Sums of squares for the gap of a 4-state chain with a matrix-product ground state

On an infinite chain with the states |0⟩, |1⟩, |2⟩, |3⟩, Ω has amplitudes ⋯A(s₁)A(s₂)⋯, where
A(0) = [[0,1], [−1,1]]
A(1) = [[1,0], [1,0]]
A(2) = [[1,−1], [−1,−1]]
A(3) = [[1,1], [1,0]]
In H = Σhᵢ, each h projects 2 adjacent sites on the kernel of their density matrix in Ω. Bound the bulk gap Δ.

All bounds are rounded outwards (lower ones down, upper ones up). The percentage width comes from the printed bounds, as does the percentage after “at least”, which is rounded down.

The entries of A(s₁)A(s₂) give the 2-site states that occur in Ω:
(1,1): −|00⟩ + |01⟩ − |02⟩ + |03⟩ + |11⟩ + |12⟩ + |13⟩ + |20⟩ + 2|22⟩ − |30⟩ + 2|31⟩ + 2|33⟩
(1,2): |00⟩ − |02⟩ + |10⟩ − |12⟩ + |13⟩ + |23⟩ + 2|30⟩ − 2|32⟩ + |33⟩
(2,1): −|00⟩ − 2|02⟩ + |11⟩ + |12⟩ + |13⟩ + |20⟩ − 2|21⟩ − 2|23⟩ + |31⟩ + |32⟩ + |33⟩
(2,2): −|03⟩ + |10⟩ − |12⟩ + |13⟩ − 2|20⟩ + 2|22⟩ − |23⟩ + |30⟩ − |32⟩ + |33⟩
They span 4 of 16 dimensions. Products of length 1 span all 2×2 matrices and 2 sites have exactly 4 zero-energy states. So on any longer stretch those differ only by their end indices, and Ω is the infinite chain's only one. The range of h is the orthogonal complement, spanned by these vectors:
|01⟩ + |11⟩ − |31⟩
|10⟩ − |11⟩ + |12⟩
|10⟩ + |11⟩ − |13⟩
|10⟩ + |31⟩ − |33⟩
|00⟩ + |01⟩ − |03⟩ + |12⟩
|00⟩ + |01⟩ + |10⟩ + |32⟩
|00⟩ − |01⟩ + |13⟩ − |30⟩
|00⟩ + |02⟩ − |21⟩ + |31⟩
|01⟩ − |20⟩ − |22⟩ + |31⟩
|03⟩ − |13⟩ − |23⟩ − |32⟩
|11⟩ + |21⟩ + |30⟩ + |32⟩
|12⟩ − |20⟩ − |21⟩ + |23⟩

The transfer map E(X) = ΣA(s)XA(s)ᵀ is [[3,0,0,3], [1,−1,1,2], [1,1,−1,2], [4,0,0,2]] on X₁₁,X₁₂,X₂₁,X₂₂. From (x + 2)(x + 1)x(x − 6) = 0 its top eigenvalue is λ = 6, with left eigenvector L = diag(4, 3) and right R = [[2,1], [1,2]]. The next in modulus is −2, so the correlation length is 0.910.

One site has density matrix [[14,1,−4,9], [1,14,−5,18], [−4,−5,26,−9], [9,18,−9,30]]/84. A single mode Σₓe^(ikx)(Oₓ − ⟨O⟩)Ω is orthogonal to Ω, so Δ is at most its energy f/S, where f and S are the Fourier sums over all x of ⟨O₀†HOₓ⟩ and of the connected Cₓ = ⟨O₀†Oₓ⟩. Cₓ and S come from unrounded values. The 9 best distinct bounds from the |s⟩⟨t|, with k the best multiple of π/2 or π/3 for each O:
O | ⟨O⟩ | C₀, C₁, C₂ | f | k | S | Δ ≤
|0⟩⟨1| | 1/84 | 0.167, 55/7056, −25/3528 | 0.217 + 0.0523 cos k | 2π/3 | 332/1953 | 1.13
|0⟩⟨2| | −1/21 | 271/882, −23/882, 43/21168 | 0.436 − 0.00649 cos k | π | 131/360 | 1.22
|0⟩⟨3| | 3/28 | 271/784, −55/2352, −89/21168 | 0.483 − 0.0123 cos k | π | 8/21 | 1.31
|1⟩⟨2| | −5/84 | 0.306, −109/7056, 3/196 | 0.512 − 0.000583 cos k | π | 91/240 | 1.36
|2⟩⟨0| | −1/21 | 145/882, −23/882, 43/21168 | 0.1892 − 0.02908 cos k | π | 557/2520 | 0.988
|2⟩⟨1| | −5/84 | 0.163, −109/7056, 3/196 | 0.1352 + 0.01667 cos k | π | 397/1680 | 0.502
|2⟩⟨3| | −3/28 | 271/784, −347/7056, 0.0249 | 0.298 + 0.0215 cos k | π | 109/210 | 0.533
|3⟩⟨0| | 3/28 | 365/2352, −55/2352, −89/21168 | 0.221 − 0.0406 cos k | 2π/3 | 241/1302 | 1.31
|3⟩⟨2| | −3/28 | 701/2352, −347/7056, 0.0249 | 0.4172 − 0.03176 cos k | π | 33/70 | 0.953
Optimizing a plane wave of one tensor B that replaces the A's on 1, 2, 3, 4 sites (12, 48, 192, 768 parameters, 5 s) gives Δ ≤ 0.3548, 0.3519, 0.3518, 0.3518 at k = π.

Lower bounds. Let εₘ be the least nonzero level of m consecutive terms with open ends. Terms more than 1 apart commute, so their products are ≥ 0, and ‖h‖ ≤ 1. Squaring the block and adding its translates, as Knabe did, then gives Δ ≥ (mεₘ − 1)/(m − 1). Gosset and Mozgunov's weights j(m + 1 − j) on the terms give (25/18)(ε₃ − 3/10) at m = 3. More flexibly, a semidefinite program makes Σᵢⱼhᵢhⱼ/(m − |i − j|) − γΣhᵢ/m + Y⊗1 − 1⊗Y ≥ 0 on the block, where Y acts on the excited states of m − 1 terms, within each class of strings that they connect. Over all translates Y cancels and only distant products are missing, so H² ≥ γH and Δ ≥ γ.
m | largest matrix | εₘ ≥ | Knabe | Gosset–Mozgunov | unknowns in Y | γ | seconds
2 | 64 | 0.5242 | 0.0484 | 0.0484 | 78 | 0.295 | 0.06
3 | 256 | 0.4543 | 0.181 | 0.214 | 1830 | 0.3506 | 5

What mattered at m = 3. Each version of that inequality is limited by a worst block state (uncertified), whose products at distance 0, 1, … add up to about the best γ, in units of its energy. With Y = 0 it has 31, 50, 19% of its energy on successive terms, whereas Y forces equal shares.
version | products by distance | γ
Y = 0 | 1.000, −0.819, 0.002 | 0.183
no products beyond distance 1 | 1.000, −0.688 | 0.312
full | 1.000, −0.657, 0.008 | 0.3506

So 0.3506 ≤ Δ ≤ 0.3518, a width of 0.34% of the upper bound. The level ε₃ exceeds Δ by at least 29%. A ring of 7 sites has gap 0.399 (uncertified), but these bounds are for the infinite chain.